Delsarte–Yudin bounds for 26 particles on the sphere S² with the flat-topped repulsion exp(−r³)

N = 26 classical particles lie on the unit sphere in ℝ³, and r is the chord between two. The energy E sums exp(−r³) over all 325 pairs, and E₀ is its minimum. Particles may coincide.

Bounds are rounded outwards (lower ones down, upper ones up). Gaps and the slack on the trial come from the printed bounds, and shares of the slack are rounded so that they add up.

Write exp(−r³) as f(t), with t = x·y = 1 − r²/2. The zonal polynomials of S² are P₁ = t, P₂ = (3t² − 1)/2, P₃ = (5t³ − 3t)/2, P₄ = (35t⁴ − 30t² + 3)/8, P₅ = (63t⁵ − 70t³ + 15t)/8, … By the addition theorem, each structure factor S_k = 1 + (1/13) Σ_pairs P_k(t) is a sum of squares. For h = Σ c_k P_k,
E = 338 c₀ − 13 h(1) + Σ_pairs (f − h) + 13 Σ_(k≥1) c_k S_k,
so E₀ ≥ 338 c₀ − 13 h(1) if h ≤ f and c₁, c₂, … ≥ 0. Numerically f = 0.226 + 0.454 P₁ + 0.325 P₂ + 0.0938 P₃ − 0.0271 P₄ − 0.0398 P₅ − 0.0197 P₆ + … The negative P₄ term rules out h = f.

Linear programs find h, and interval arithmetic proves h ≤ f. The dual optimum (uncertified) gives a particle w partners at each contact point t, and its first negative S_k shows the least degree worth trying next.
degree | t (w) with w ≥ 0.01 | f(t) | lower bound | next S_k ≤ −0.002 (k ≤ 30) | seconds
1 | −0.04 (25) | 0.05 | 16.1 | S₂ = −11 | 0.06
2 | −1 (6.2), 0.278 (18.8) | 0.0003, 0.176 | 43.0 | S₃ = −12 | 0.07
3 | −0.798 (7.3), 0.144 (15), 1 (2.7) | 0.001, 0.106, 1 | 55.77 | S₆ = −1.9 | 0.05
6 | −1 (0.66), −0.752 (7.1), 0.162 (14.6), 1 (2.6) | 0.0003, 0.001, 0.114, 1 | 55.861 | S₇ = −0.78 | 0.06
8 | −0.889 (3.1), −0.689 (4.7), 0.16 (14.6), 1 (2.6) | 0.001, 0.002, 0.113, 1 | 55.895 | S₂₀ = −0.61 | 0.07
20 | −0.897 (2.5), −0.811 (1), −0.683 (4.3), 0.16 (14.6), 1 (2.6) | 0.001, 0.001, 0.002, 0.113, 1 | 55.896 | – | 0.1

The best of 300 descents puts the particles on 8 sites, to within r = 0.02: 2 sites holding 4 and 6 sites holding 3. Pairs of sites lie at t = −0.839 (×4), −0.725 (×4), −0.711 (×1), −0.307 (×2), −0.133 (×1), 0.064 (×4), 0.250 (×4), 0.277 (×4), 0.279 (×2), 0.413 (×2). Its S_k start 0.0091, 0.0038, 0.049, 4.2, 8.6, 0.86. Its verified energy gives 55.896 ≤ E₀ ≤ 56.844. Random positions average 73.34, so the correlation energy (the amount that the upper bound saves) is 16.50. Relative to the correlation energy, the gap is 247% at degree 1, 84% at 2, 6.5% at 3, 6.0% at 6, 5.8% at 8 and 5.7% at 20.

A short certificate is exactly
h = 0.20345 + 0.4127 P₁ + 0.2935 P₂ + 0.0903 P₃,
with h ≤ f proved on 21 subintervals. It has h(1) = 0.99995 against f(1) = 1, so E₀ ≥ 55.76. Its slack on the trial is 1.08. From unrounded values, the S_k supply 11.2% of that, including S₁ (4.5%) and S₃ (5.3%). The table shares out the rest, assigning the trial's pairs to the nearest local minimum of f − h.
t | P₁, P₂, P₃ | f | h | pairs | share of slack
−0.799 | −0.799, 0.458, −0.077 | 0.00109 | 0.00108 | 93 | 3.5%
0.145 | 0.145, −0.468, −0.21 | 0.10687 | 0.10685 | 202 | 85.2%
1 | 1, 1, 1 | 1.00000 | 0.99995 | 30 | 0.1%

The same h gives E₀ ≥ 0.101725N² − 0.499975N for every N.
N | lower | trial's sites × occupancy | upper
24 | 46.594 | 8×3 | 47.409
25 | 51.07 | 1×4 + 7×3 | 52.13
26 | 55.76 | 2×4 + 6×3 | 56.844
27 | 60.65 | 3×4 + 5×3 | 61.83
28 | 65.75 | 4×4 + 4×3 | 66.86

Must particles come close? If all pairs have r ≥ r₀, h ≤ f is only needed there, and degree 30 gives E ≥ 55.982 for r₀ = 0.05, E ≥ 56.261 for r₀ = 0.1 and E ≥ 57.346 for r₀ = 0.2. The last exceeds the upper bound, so every ground state has a pair with r < 0.2.